Quantum bond vibrations in an acyclic C₁₃H₁₅⁺ skeleton

In a Su–Schrieffer–Heeger model without Coulomb terms, 12 π electrons in all, each of spin ½, move on 13 carbon atoms, bonded along 1–2–3–4–5–6–7–8, 4–12–13, 6–10–11, 7–9. The one-electron matrix h has −t on each of the 12 bonds, and each t is the coordinate of its own untruncated oscillator, with the potential (t − 1)²/κ and the quantum ω. In units of an unstrained bond's hopping, κ = 0.4 and ω = 0.1. Enclose the ground energy E, counted from the free oscillators' zero-point energy.

Bounds are rounded outwards (lower ones down, upper ones up), and both terms of a bond's energy are rounded so as to lower it. The tables' gaps come from the printed numbers.

At t = 1, det(x + h) = x(x⁴ + 2x³ − 2x² − 3x + 1)(x⁴ − 2x³ − 2x² + 3x + 1)(x⁴ − 4x² + 2). The occupied Hückel levels are −2.194, −1.848, −1.295, −1.194, −0.765, −0.295, which before rounding give −15.180. A Lewis structure that doubles 1–2, 3–4, 5–6, 7–9, 10–11, 12–13, at t = 1.4, gives E ≤ −6·2.4 = −14.4.

At any geometry the electrons' energy is at least −tr|X| − μ, with X = h − μ, and tr|X| ≤ tr(A + XA⁻¹X)/2 for every matrix A > 0. That is quadratic in the t's, so H lies above a set of softened harmonic oscillators. For μ = 0 and a diagonal A, each atom adds −A/2. A bond gains −ct², with c the mean of 1/A on its two atoms, and its ground energy is −c/(1 − κc) + (ω/2)(√(1 − κc) − 1).
A = 1.8, as in McClelland's bound, gives E ≥ −13·0.9 − 12(0.7143 + 0.006) = −20.3436. Better, take A = 1.3 on the five atoms with one bond, 1.8 on the five atoms with two bonds and 2.2 on the three atoms with three bonds:
three bonds of type 1–2: c = 155/234, 1 − κc = 86/117, energy −0.9012 − 0.0072
two bonds of type 1–3: c = 175/286, 1 − κc = 108/143, energy −0.8102 − 0.0066
one bond of type 2–2: c = 5/9, 1 − κc = 7/9, energy −0.7143 − 0.006
five bonds of type 2–3: c = 50/99, 1 − κc = 79/99, energy −0.633 − 0.0054
one bond of type 3–3: c = 5/11, 1 − κc = 9/11, energy −0.5556 − 0.0048
So E ≥ −(5·1.3 + 5·1.8 + 3·2.2)/2 − 3·0.9084 − 2·0.8168 − 1·0.7203 − 5·0.6384 − 1·0.5604 = −19.8815.

From above, relaxing the bonds to t = 1 + κp, with p the bond order, moves the levels to −2.68, −2.28, −1.66, −1.56, −1.06, −0.46, at an elastic cost of 2.118. From the unrounded levels, that determinant gives E ≤ −17.272, and mixing in states with one phonon and one electron–hole pair gives E ≤ −17.296 (20 ms). The unrounded levels' HOMO–LUMO gap goes from 0.295 to 0.455. The tables give upper minus lower bound relative to the upper bound's gain over Hückel, here 2.116. The choice A = |X|, with μ at the Fermi level, makes the inequality exact at one geometry. At the relaxed one its diagonal is 1.19, 1.74, 1.50, 1.93, 1.54, 1.86, 2.06, 0.95, 0.95, 1.71, 1.24, 1.70, 1.26. The first two rows are worked above, and each later bound is a separate certificate with a full matrix A.
A | E ≥ | gap
a number | −20.3436 | 144%
by number of bonds | −19.8815 | 122%
|X| with every t ≈ 1.25 | no bound: the oscillators are unstable | undefined
|X| at the relaxed geometry | −17.440 | 6.8%
optimized (20 ms) | −17.425 | 6.1%

At the relaxed geometry the comparison potential touches the true one and is convex, so for classical nuclei that geometry is the global minimum (to 10⁻⁶ in energy). The optimized A leaves frequencies of 0.41, 0.64, 0.68, 0.72, 0.75, 0.77, 0.79, 0.85, 0.87, 0.88, 0.89, 0.90 times ω. Against the determinant it loses 0.153, 5.6% of that in the potential's minimum and 94.4% in zero-point energy, while the phonon admixture gains 0.024. Uncertified:
bonds | Hückel p | relaxed t | mean t in the lower bound
1–2 | 0.84 | 1.35 | 1.34
2–3 | 0.52 | 1.19 | 1.19
3–4 | 0.68 | 1.29 | 1.28
4–5 | 0.49 | 1.18 | 1.19
4–12 | 0.42 | 1.15 | 1.16
5–6 | 0.72 | 1.31 | 1.30
6–7 | 0.37 | 1.14 | 1.14
6–10 | 0.45 | 1.16 | 1.17
7–8, 7–9 | 0.65 | 1.27 | 1.26
10–11 | 0.88 | 1.36 | 1.36
12–13 | 0.90 | 1.37 | 1.36

one change | range of relaxed t | E ≥, relaxed A | E ≥, optimized A | E ≤ | gap
ω = 0.03 | as above | −17.323 | −17.321 | −17.280 | 2.0%
ω = 0.3 | as above | −17.774 | −17.692 | −17.338 | 16%
ω = 0.5 | as above | −18.107 | −17.935 | −17.373 | 26%
ω = 1 | as above | −18.942 | −18.485 | −17.443 | 46%
κ = 0.1 | 1.04 to 1.09 | −15.743 | −15.742 | −15.705 | 7.0%
κ = 0.2 | 1.07 to 1.18 | −16.306 | −16.303 | −16.233 | 6.6%
κ = 0.3 | 1.10 to 1.27 | −16.870 | −16.863 | −16.763 | 6.3%
κ = 1.2 | 1.33 to 2.14 | unstable | −21.987 | −21.653 | 5.2%
κ = 1.5 | 1.39 to 2.44 | unstable | −23.740 | −23.325 | 5.1%